Two qubits with YY coupling, and two modes with longitudinal and bond coupling

With Pauli matrices X, Y, Z and untruncated oscillators a and b, in units of a's quantum,
H = 0.25(Z₁ + Z₂) − 0.25Y₁Y₂ + a†a + 0.5b†b + 0.5(Z₁ − Z₂)(a + a†) + 0.6Y₁Y₂(b + b†).
Bound the ground energy E from below, by sums of squares and by constraints on the ground state's moments.

Bounds are rounded outwards (lower ones down, upper ones up). Gaps and percentages come from the printed numbers, unless stated otherwise.

H is real and commutes with Z₁Z₂ and the relabelling (2 → 1, 1 → 2, a → −a). A Ritz state with up to 12 quanta gives E ≤ −1.31925, which is S ≈ 0.760 below the uncoupled level at −0.559. Dropping the squares A†A with A = 0.5(Z₁ − Z₂) + a and 0.5A†A with A = 1.2Y₁Y₂ + b leaves −1.22 + 0.25(Z₁ + Z₂) − 0.25Y₁Y₂ + 0.5Z₁Z₂, so E ≥ −1.9700, a gap of 0.86 S.

Any other squares A†A may be dropped too, if what remains acts on the qubits alone. Letting A combine a, a†, b, b† and qubit operators of the same symmetry gives −1.8361, closing 21% of that gap. Further terms in A, the best pair first, with the runners-up in brackets:
X₁X₂a and X₁X₂a†: −1.7936, 27% closed (in their place, the pair with Y₁Y₂a would reach about −1.7936 and that with (Z₁b − Z₂b) −1.8361).

Pruned and rounded, such a certificate is H = R + Σ Qᵢⱼvᵢ†vⱼ, with Q positive semidefinite and given by its lower triangle:
v = (Z₁ − Z₂, i(X₁Y₂ − Y₁X₂), a, a†, X₁X₂a, X₁X₂a†),
Q = [0.13; 0.036, 0.13; 0.233, 0.017, 0.481; 0.017, 0.017, 0, 0.019; 0.017, 0.233, −0.019, 0, 0.481; 0.017, 0.017, 0, 0.019, 0, 0.019].
v = (Y₁Y₂, b),
Q = [0.72; 0.6, 0.5].
Expanding reproduces H's terms with oscillators, here up to adjoints and relabelling:
Z₁a: 0.233 + 0.017 + 0.233 + 0.017 = 0.5
Y₁Y₂b: 0.6
a†a: 0.481 + 0.019 + 0.481 + 0.019 = 1
b†b: 0.5
iX₁Y₂a: −0.017 + 0.017 − 0.017 + 0.017 = 0
X₁X₂a†a: −2·0.019 + 2·0.019 = 0
What remains is R = −1.278 + 0.25(Z₁ + Z₂) + 0.106(X₁X₂ − Y₁Y₂) + 0.52Z₁Z₂, whose lowest eigenvalue gives E ≥ −1.798. This short version closes 26% of the first gap.

Allowing every A that is linear in the oscillators is the same as minimizing ⟨H⟩ over moments of degree 2 with all ⟨A†A⟩ ≥ 0, and gives −1.3510. An eigenstate also has ⟨[H, O]⟩ = 0, which that optimum violates. Of the most violated cases, these four gain most, with shares from unrounded bounds:
[H, Z₁a] = −0.5 + 0.5Z₁Z₂ − Z₁a − 0.5iX₁Y₂a + 1.2i(X₁Y₂ab + X₁Y₂b†a) has the mean 0.15. Imposed alone, it closes 24% of what is left.
[H, Y₁Y₂b] = −0.6 − 0.5i(X₁Y₂b + Y₁X₂b) − 0.5Y₁Y₂b − i(X₁Y₂ab + X₁Y₂a†b − Y₁X₂ab − Y₁X₂a†b) has the mean 0.060. Imposed alone, it closes 4.9% of what is left.
[H, X₁X₂b] = 0.6Z₁Z₂ − 0.5X₁X₂b + 0.5i(X₁Y₂b + Y₁X₂b) − i(X₁Y₂ab + X₁Y₂a†b − Y₁X₂ab − Y₁X₂a†b) has the mean 0.060. Imposed alone, it closes 4.9% of what is left.
[H, iX₁Y₂a] = −0.5(X₁X₂ + Y₁Y₂) − 0.5Z₁a + 0.5(X₁X₂a − Y₁Y₂a) − iX₁Y₂a + 1.2(Z₁ab + Z₁b†a) − X₁X₂a² − X₁X₂a†a − Y₁Y₂a² − Y₁Y₂a†a has the mean −0.053. Imposed alone, it closes under 1% of what is left.
A ground state has ⟨O†[H, O]⟩ ≥ 0 as well, since O cannot lower its energy. The cases that limit the fourth moments are
O = a²: ⟨Z₁a†²a − Z₂a†²a + 2a†²a²⟩ ≤ 0.
O = ab: ⟨0.5(Z₁a†b†b − Z₂a†b†b) + 0.6Y₁Y₂a†b†a + 1.5a†b†ab⟩ ≤ 0.
O = b²: ⟨1.2Y₁Y₂b†²b + b†²b²⟩ ≤ 0.

In the table O runs over the products whose commutator fits the degree, and ⟨Oᵢ†[H, Oⱼ]⟩ is a positive matrix. A row keeps the bound from a subset of its constraints if that came out higher.
constraints | moments | lower bound | gap/S | time
degree 2: squares | 38 | −1.3510 | 0.042 | 20 ms
and [H, O] | 38 | −1.3286 | 0.012 | 20 ms
and O†[H, O] | 38 | −1.3286 | 0.012 | 40 ms
degree 4: squares alone | 157 | −1.3510 | 0.042 | 0.1 s
and O†[H, O] for O = a², ab, b² | 157 | −1.3216 | 0.0031 | 90 ms
and [H, O] | 157 | −1.31997 | 9.5e-4 | 0.1 s
and O†[H, O] | 157 | −1.31997* | 9.5e-4 | 0.3 s
*Proved, but the solver was too inaccurate to tell whether these constraints give more.
Squares of degree 4 alone gain nothing, as their quartic terms cannot cancel. The solver's residuals are bounded with the ground state's ‖aᵏψ‖ ≤ 1 and ‖bᵏψ‖ ≤ 1.2ᵏ, which follow from taking those powers for O. Maximizing ⟨H⟩ under the last row's constraints gives E ≤ −1.3181 with no trial state.

With ⟨H⟩ held below the Ritz bound, the sixth row encloses these moments of the equal mixture of ground states:
moment | first row's optimum (uncertified) | proved
⟨Z₁⟩ | within 1e-4 of 0 | [−0.001, 0.001]
⟨Y₁Y₂⟩ | 0.596 | [0.69, 0.71]
⟨Z₁a⟩ | −0.609 | [−0.521, −0.510]
⟨Y₁Y₂b⟩ | −0.662 | [−0.71, −0.69]
⟨a²⟩ | 0.609 | [0.510, 0.521]
⟨a†a⟩ | 0.463 | [0.34, 0.36]
⟨b†b⟩ | 0.694 | [0.74, 0.77]